Heat-bath dynamics of the ferromagnetic Ising chain in a field

Each site of an infinite chain has a spin + or −. A configuration's weight has a factor 2 for each pair of equal neighbours and 6 for each + spin. At rate 1 each site is redrawn given all the others. Bound the generator's gap Δ in equilibrium.

All bounds are rounded outwards (lower ones down, upper ones up). The percentage width comes from the printed bounds.

Minus the generator is H = Σhᵢ, with projectors hᵢ = 1 − (conditional average over site i). In each context, with a dot for that site, the odds of +:− are
24:1 in +·+
6:1 in +·− −·+
3:2 in −·−

Path coupling gives Δ ≥ κ if a one-site difference between two copies always heals faster, by κ, than it spreads. It spreads to a neighbour at the difference of that neighbour's two flip rates. The worst contexts, one for each net rate:
context | healing rate | spreading rates at offsets −1,1 | net
++·++ | 1 | 18/175, 18/175 | 139/175
++·+− | 1 | 18/175, 9/35 | 16/25
−+·+− | 1 | 9/35, 9/35 | 17/35
So Δ ≥ 17/35.

H² is H plus anticommutators, and only nearby ones can be negative. They obey {hᵢ,hⱼ} ≥ −c(hᵢ + hⱼ), with c the largest canonical correlation below 1 between the two sites, given the rest. The leading cases, one for each nonzero value:
context | joint weights | c²
+··+ | [[144,6], [6,1]] | 108²/(150·7·150·7) = 0.0106
+··− | [[72,12], [3,2]] | 108²/(84·5·75·14) = 0.0264
−··− | [[18,3], [3,2]] | 27²/(21·5·21·5) = 81/1225
So c ≤ 9/35: H² ≥ (1 − 2c)H gives Δ ≥ 17/35.

The transfer matrix on +, − is [[12,1], [6,2]]. From x² − 14x + 18 = 0 its top eigenvalue is 7 + √31, with left vector (1, 0.09463) and right (1, 0.5678). Unrounded, these give P(++) = 0.9061, P(+−) = 0.0429, P(−+) = 0.0429, P(−−) = 0.0081.

Upper bounds. A test function Σₓe^(ikx)uₓ gives Δ ≤ f/S, its Dirichlet form over its variance, per site. Below, [w] is 1 where the string w occurs and 0 elsewhere. For u = spin at k = 0, f sums probability × rate × |change|² over one direction of each move that contributes: +(−→+)+ 0.0361 × 24/25 × 4; +(−→+)− 0.00682 × 6/7 × 4; −(−→+)+ 0.00682 × 6/7 × 4; −(−→+)− 0.00129 × 3/5 × 4. S is the Fourier sum of the covariances at all distances, and both come from unrounded values. The best few distinct bounds from each length of string, with k the best multiple of π/2 or π/3 for each u:
u | mean | covariance at distance 0, 1, … | k | S | f | Δ ≤
spin | 0.898 | 0.194, 0.0221, 0.00251 | 0 | 0.243 | 0.188 | 0.774
[++] | 0.906 | 0.0850, 0.0441, 0.00503 | 0 | 0.1846 | 0.1501 | 0.814
[+−] | 0.0429 | 0.0410, −0.00184, −0.000209 | 0 | 0.0369 | 0.0354 | 0.960
[+++] | 0.865 | 0.117, 0.0775, 0.0402 | 0 | 0.3625 | 0.3071 | 0.848
[++−] | 0.0409 | 0.0393, −0.00168, −0.00168 | 0 | 0.0321 | 0.0322 | 1.01
[++++] | 0.826 | 0.144, 0.106, 0.0707, 0.0367 | 0 | 0.5804 | 0.5072 | 0.874
Optimizing u on 2, 3, 4, 7, 9 sites (2, 4, 8, 64, 256 parameters, 0.6 s) gives Δ ≤ 0.7738, 0.772697, 0.772647, 0.772645, 0.772645 at k = 0.

Lower bounds. Let εₘ be the least nonzero level of m consecutive terms with the worst fixed boundary. Terms more than 1 apart commute, so their products are ≥ 0, and ‖h‖ ≤ 1. Squaring the block and adding its translates, as Knabe did, then gives Δ ≥ (mεₘ − 1)/(m − 1). Gosset and Mozgunov's weights j(m + 1 − j) on the terms give (75/77)(ε₈ − 1/15) at m = 8. A semidefinite program also finds a γ for which H² − γH splits into positive m-term pieces and positive distant products, so Δ ≥ γ.
m | largest matrix | εₘ ≥ | that boundary | Knabe | Gosset–Mozgunov | unknowns in the program | γ | seconds
2 | 4 | 26/35 | −…− | 17/35 | 17/35 | 4 | 0.692 | 0.01
3 | 8 | 0.7347 | −…− | 0.602 | 0.603 | 24 | 0.7679 | 0.02
4 | 16 | 0.7458 | −…− | 0.661 | 0.649 | 112 | 0.77244 | 0.04
5 | 32 | 0.7530 | −…− | 0.691 | 0.667 | 480 | 0.772631 | 0.1
6 | 64 | 0.7570 | −…− | 0.7084 | 0.673 | – | not run | 0.01
7 | 128 | 0.7595 | −…− | 0.719 | 0.676 | – | not run | 0.04
8 | 256 | 0.7611 | −…− | 0.726 | 0.676 | – | not run | 0.1

So 0.772631 ≤ Δ ≤ 0.772645, a width of 0.0018% of the upper bound.